Ranking 5 shapes of H₅⁴⁺

Shape I: Sites 1–5 are fixed at (0,2,0), (1,1,1), (2,0,0), (2,2,0) and (3,3,1), in units of 1.8/√3.
Shape II: Sites 1–5 are fixed at (0,0,0), (1,0,1), (2,0,0), (3,0,1) and (4,1,1), in units of 1.8/√2.
Shape III: Sites 1–5 are fixed at (0,1,2), (1,0,0), (1,1,1), (2,1,2) and (3,2,2), in units of 1.8/√2.
Shape IV: Sites 1–5 are fixed at (0,0,2), (1,1,1), (2,2,0), (2,2,2) and (3,3,3), in units of 1.8/√3.
Shape V: Sites 1–5 are fixed at (0,1,0), (0,1,2), (1,0,1), (2,1,0) and (3,2,1), in units of 1.8/√3.
Each site holds a proton. An electron in ℝ³ has H = −½Δ − Σ Zᵢ/rᵢ in atomic units, Zᵢ being the 5 charges and rᵢ its distances to them. How do I, II, III, IV and V rank by the ground energy E, and by E + U with the nuclear repulsion U?

Bounds are rounded outwards (lower ones down, upper ones up). Differences and the percentage come from the printed bounds.

First, each one's point group, its repulsion, and the upper bound from an atomic orbital exp(−Zᵢrᵢ) on the best site:
I (Cs): U = 4/1.8 + 2/√4.32 + 2/√8.64 + 2/√11.88 is in [4.4451, 4.4452]. Site 4 feels the potential 2/1.8 + 2/2.08 ≈ 2.07, and gives E ≤ −2.44.
II (C₁): U = 4/1.8 + 2/√6.48 + 1/√9.72 + 2/√16.2 + 1/5.4 is in [4.0107, 4.0108]. Site 3 feels the potential 2/1.8 + 1/2.55 + 1/3.12 ≈ 1.82, and gives E ≤ −2.22.
III (C₁): U = 4/1.8 + 1/√6.48 + 3/√9.72 + 1/√16.2 + 1/√19.44 is in [4.0525, 4.0526]. Site 3 feels the potential 3/1.8 + 1/3.12 ≈ 1.99, and gives E ≤ −2.35.
IV (Cs): U = 4/1.8 + 1/√4.32 + 1/√8.64 + 1/√11.88 + 2/3.6 + 1/√20.52 is in [4.1099, 4.1100]. Site 4 feels the potential 2/1.8 + 1/2.08 + 1/2.94 ≈ 1.93, and gives E ≤ −2.32.
V (C₁): U = 4/1.8 + 2/√4.32 + 2/√8.64 + 2/√11.88 is in [4.4451, 4.4452]. Site 3 feels the potential 3/1.8 + 1/2.94 ≈ 2.01, and gives E ≤ −2.37.

By Lieb's monotonicity theorem, E can't fall if none of the 10 distances shrinks.
E(I) ≤ E(III): sending I's sites 1–5 to III's 1, 3, 2, 4, 5 stretches R₁₃ from 2.94 to 3.12, R₁₄ from 2.08 to 2.55, R₁₅ from 3.45 to 4.02, R₂₅ from 2.94 to 3.12, R₃₄ from 2.08 to 3.12 and R₃₅ from 3.45 to 4.41.
E(I) ≤ E(IV): going from one to the other stretches R₁₃ from 2.94 to 3.6, R₁₄ from 2.08 to 2.94, R₁₅ from 3.45 to 4.53 and R₂₅ from 2.94 to 3.6.
E(V) ≤ E(III): going from one to the other stretches R₁₂ from 2.08 to 3.12, R₁₄ from 2.08 to 2.55, R₁₅ from 3.45 to 4.02, R₂₄ from 2.94 to 3.12, R₂₅ from 3.45 to 4.41 and R₃₅ from 2.94 to 3.12.
E(V) ≤ E(IV): sending V's sites 1–5 to IV's 3, 1, 2, 4, 5 stretches R₁₂ from 2.08 to 3.6, R₂₅ from 3.45 to 4.53 and R₃₅ from 2.94 to 3.6.

Write E = −k²/2. Relative to −½Δ + k²/2, each k/rᵢ has the eigenvalue 1/n on the nth shell of Sturmians (hydrogen orbitals with exponent k) about its site. Raising these to 1/(N+1) past shell N can only strengthen the attraction, and dropping them only weaken it, so finite matrices enclose E (Birman–Schwinger). The table has these enclosures, and how many of the 10 pairs they order.
N | I | II | III | IV | V | by E | by E+U | time
2 | [−3.11, −1.89] | [−3.03, −1.67] | [−3.03, −1.69] | [−3.06, −1.72] | [−3.10, −1.89] | 0 | 0 | 60 ms
4 | [−2.76, −2.63] | [−2.54, −2.29] | [−2.59, −2.38] | [−2.62, −2.40] | [−2.74, −2.59] | 4 | 2 | 0.1 s
6 | [−2.735, −2.708] | [−2.495, −2.443] | [−2.548, −2.510] | [−2.577, −2.537] | [−2.713, −2.683] | 8 | 6 | 0.3 s
9 | [−2.7281, −2.7193] | [−2.484, −2.470] | [−2.539, −2.527] | [−2.568, −2.555] | [−2.7053, −2.6960] | 10 | 10 | 4.5 s

With the best bounds above, the differences in E are V − I in [0.014, 0.033], IV − V in [0.128, 0.151], III − IV in [0.016, 0.041] and II − III in [0.043, 0.069]. So I < V < IV < III < II. The widest enclosure is 5.9% of the least difference between I and II, 0.2353. The single orbitals wrongly put III below IV. The differences in E + U are II − III in [0.001, 0.028], IV − II in [0.001, 0.029], I − IV in [0.162, 0.184] and V − I in [0.013, 0.033]. So III < II < IV < I < V. III beats II although its nuclei repel more.